Frustrating spins 1/2 on a triangulated polyhedron with 10 vertices

All 10 sites have spin s = 1/2. H = Σ J Sᵢ·Sⱼ over 24 bonds:
J = 1 on 1–2, 2–3, 2–4, 2–9, 3–5, 4–5, 5–6, 5–8, 6–10, 7–10, 8–10, 9–10
J = x on 1–3, 1–4, 3–4, 3–6, 3–9, 4–8, 4–9, 6–7, 6–8, 6–9, 7–8, 8–9
As x rises from 0, bound the first point x* at which the ground state's total spin changes.

Bounds are rounded outwards (lower ones down, upper ones up), and the intercepts and slopes of the states' lines are rounded up. Percentages come from the printed bounds.

Write H = A + xB. For x ≤ 0, Lieb–Mattis applies to the sublattices {1,3,4,6,7,8,9} and {2,5,10}, of spins 7×1/2 = 7/2 and 3×1/2 = 3/2, so S = 2. Let E be the lowest energy with S = 2, and F that of the other 5 sectors. Certified diagonalization (<0.1 s) gives, at x = 0:
S | multiplets | energy ≥ | slope ⟨B⟩ ≤
0 | 42 | −3.515 | 1.045
1 | 90 | −4.048 | 2.071
2 | 75 | −4.388 | 2.764
3 | 35 | −2.475 | 2.791
4 | 9 | 0.063 | 2.946
5 | 1 | 2.999 | 3.001

Split B into solvable pieces, with S(…) summing spins:
  0.5 S(1,3,4)² ≥ 0.5×(1/2)×(3/2) = 0.375; likewise S(6,7,8)²
  0.5 S(3,6,9)² ≥ 0.5×(1/2)×(3/2) = 0.375; likewise S(4,8,9)²
Subtract the squares' s(s+1) terms, 6×0.75 = 4.5. So B ≥ 2×0.375 + 2×0.375 − 4.5 = −3. By Weyl, F ≥ −4.048 − 3x while E's state at x = 0 gives E ≤ −4.387 + 2.764x, so x* ≥ 0.339/5.764 ≥ 0.0588.

E and F are concave, so they lie above their chords and below their states' lines ⟨A⟩ + x⟨B⟩. The spin holds while one of E's lines is under F's chords, and has changed once one of F's lines is under E's chords. A coarse scan first finds the spin changed at x = 0.5, so start there.
x = 0.5: E ≥ −3.065 with line −4.282 + 2.437x, and F ≥ −3.73 (S = 0) with line −2.698 − 2.061x.
  −4.387 + 2.764x minus F's chord is −0.339 at 0 and 0.725 at 0.5, so x* ≥ 0.5×0.339/1.064 ≥ 0.15.
  −2.698 − 2.061x minus E's chord is 1.69 at 0 and −0.6635 at 0.5, so x* ≤ 0.5×1.69/2.3535 ≤ 0.36.
x = 0.3: E ≥ −3.575 with line −4.365 + 2.637x, and F ≥ −3.635 (S = 1) with line −3.689 + 0.184x.
  −4.365 + 2.637x minus F's chord is −0.317 at 0 and 0.0611 at 0.3, so x* ≥ 0.3×0.317/0.3781 ≥ 0.251.
  −3.689 + 0.184x minus E's chord is 0.699 at 0 and −0.0588 at 0.3, so x* ≤ 0.3×0.699/0.7578 ≤ 0.277.
x = 0.26: E ≥ −3.6806 with line −4.372 + 2.6599x, and F ≥ −3.6435 (S = 1) with line −3.7097 + 0.2552x.
  [0, 0.26] is safe: at worst, at 0.26, −3.680 < −3.644.
  −4.372 + 2.6599x minus F's chord is −0.036926 at 0.26 and 0.06097 at 0.3, so x* ≥ 0.26 + 0.04×0.036926/0.097896 ≥ 0.2750.
  −3.7097 + 0.2552x minus E's chord is 0.037252 at 0.26 and −0.05814 at 0.3, so x* ≤ 0.26 + 0.04×0.037252/0.095392 ≤ 0.2757.

So 0.2750 ≤ x* ≤ 0.2757. The width is 0.25% of the lower end, and Weyl's bound reached 21% of that end. To first order in x, S = 1 would cross at (−4.048 + 4.388)/(2.764 − 2.071) ≈ 0.491. Classical spins start to cant near 0.250. Further diagonalization finds a ground state with S = 1 at x = 0.277; S = 0 at x = 0.5, 1, 1.5, 2, 3, 5 and 10.